Sturmian bounds for LiH₅⁷⁺ as a centred square pyramid

Nucleus 1 (charge 1) is at (0,0,0); nuclei 2–5 (charge 1) are at height z = 0, 1.5 from the z axis, at azimuths 0°, 90°, 180° and 270°; nucleus 6 (charge 3) is at (0,0,0.9). They are held fixed. An electron in ℝ³, at distances r₁, …, r₆ from them, has H = −½Δ − 1/r₁ − … − 1/r₅ − 3/r₆ in atomic units. We enclose its ground energy E.

Bounds are rounded outwards (lower ones down, upper ones up), and the ratios Mv/v up for E's lower bound and down for its upper one. Gaps and percentages of −E come from the printed bounds.

The point group C₄v makes the sites within {2–5} equivalent. The table gives the distances Rᵢⱼ, the potential of the other charges Zⱼ, and ⟨H⟩ (rounded up) in each nucleus's own 1s orbital. Distances, overlaps and matrices are shown rounded, but used unrounded.
site | to 1 | to 2 | to 3 | to 4 | to 5 | to 6 | Σ Zⱼ/Rᵢⱼ | 1s energy
1 | 0 | 1.5 | 1.5 | 1.5 | 1.5 | 0.9 | 6.00 | −5.12
2 | 1.5 | 0 | 2.12 | 3 | 2.12 | 1.75 | 3.66 | −3.88
6 | 0.9 | 1.75 | 1.75 | 1.75 | 1.75 | 0 | 3.40 | −7.87
Site 6 gives E ≤ −7.87, and merging all 8 units of charge gives E ≥ −32.

In the inner product of −½Δ + k²/2, k/rᵢ = Σₙ Pᵢₙ/n, where Pᵢₙ projects on the n² Sturmians of shell n about site i (hydrogen orbitals, all with exponent k). So H ≥ −k²/2 exactly when K = Σ ZᵢPᵢₙ/n is at most k (Birman–Schwinger). Past shell N, replacing 1/n by 1/(N+1) raises K and gives a lower bound on E, while replacing it by 0 gives an upper bound. As Σₙ Pᵢₙ = 1, either leaves a finite matrix.

For N = 1, K ≤ 4 + ½Σ ZᵢPᵢ₁, and that sum's nonzero eigenvalues are those of Mᵢⱼ = S(Rᵢⱼ)Zⱼ, with the overlap S(R) = (1+kR)e^(−kR). For a positive v, the top one lies between the least and greatest (Mv)ᵢ/vᵢ (Collatz–Wielandt). At k = 5.6, S(0.9) = 0.039, S(1.5) = 0.0021, S(1.75) = 0.00060 and the rest are under 0.0005. Here are M, with its columns summed over equivalent sites, and a v:
M | 1 | 2–5 | 6 | v | Mv/v
1 | 1 | 0.008 | 0.117 | 1 | 1.126
2 | 0.002 | 1.000 | 0.002 | 1 | 1.005
6 | 0.039 | 0.002 | 3 | 1 | 3.042
So K ≤ 4 + 3.042/2 ≤ 5.6, and E ≥ −15.68.
For the upper bound, K ≥ Σ ZᵢPᵢ₁. At k = 3.05, S(0.9) = 0.241, S(1.5) = 0.057, S(1.75) = 0.031, S(2.12) = 0.012 and S(3) = 0.0011. Here are M, with its columns summed over equivalent sites, and a v:
M | 1 | 2–5 | 6 | v | Mv/v
1 | 1 | 0.230 | 0.722 | 1 | 3.165
2 | 0.057 | 1.024 | 0.092 | 0 | –
6 | 0.241 | 0.122 | 3 | 3 | 3.080
So K reaches 3.080 ≥ 3.05, and E ≤ −4.65125.

More shells, with k tuned, give these bounds in interval arithmetic. Only functions invariant under C₄v are needed, as the ground state is positive.
N | functions | tail 8/(N+1) | lower | upper | gap/(−E) | time
1 | 3 | 4 | −15.2 | −4.7 | 132% | 20 ms
2 | 10 | 8/3 | −11.0 | −5.4 | 70% | 10 ms
3 | 22 | 2 | −9.36 | −6.18 | 40% | 10 ms
4 | 40 | 8/5 | −8.63 | −6.91 | 22% | 20 ms
6 | 104 | 8/7 | −8.20 | −7.64 | 7.0% | 30 ms
8 | 212 | 8/9 | −8.08 | −7.81 | 3.4% | 70 ms
12 | 612 | 8/13 | −8.008 | −7.914 | 1.2% | 0.3 s
16 | 1336 | 8/17 | −7.989 | −7.943 | 0.58% | 2.0 s
18 | 1850 | 8/19 | −7.985 | −7.950 | 0.44% | 4.5 s
From N = 12 to 18 the gap falls like N^−2.4. The upper bound passes site 6's −7.87 by N = 12. An uncertified Ritz calculation in 303 Gaussians gives −7.971.

A cut only misprices the weight beyond it. Here, uncertified, are the N = 18 trial state's weights ⟨Pᵢₙ⟩ in percent, the Gaussians' ⟨1/rᵢ⟩ = −∂E/∂Zᵢ, and the same derivative of the N = 2 lower bound.
site | n=1 | 2 | 3 | 4 | 5 | 6 | 7 | n>7 | ⟨1/rᵢ⟩ | at N=2
1 | 9.1 | 29.0 | 33.4 | 11.5 | 5.7 | 2.8 | 2.0 | 6.5 | 1.23 | 1.64
2 | 0.1 | 1.1 | 7.5 | 21.8 | 26.6 | 13.2 | 7.3 | 22.4 | 0.588 | 1.53
6 | 89.1 | 9.8 | 1.0 | 0.1 | <0.1 | <0.1 | <0.1 | <0.1 | 2.94 | 4.57
So ⟨−½Δ⟩ ≈ −7.971 + 1.23 + 4×0.588 + 3×2.94 ≈ 4.4. Cutting only some sites from 12 shells to 2 drops the lower bound from −8.008 to −10.55 for {2–5} (32% of −E), −8.170 for {1} (2.0%) and −8.011 for {6} (0.038%).

Taking one nucleus away, with the others fixed, releases its repulsion less the rise in E:
removed | N | new E | repulsion lost | net energy released
1 | 16 | [−6.819, −6.769] | 6 | [4.784, 4.869]
2 | 10 | [−7.44, −7.31] | [3.657, 3.658] | [2.98, 3.15]
6 | 16 | [−3.0689, −3.0673] | [10.193, 10.194] | [5.275, 5.313]
Losing nucleus 6 provably releases most among these.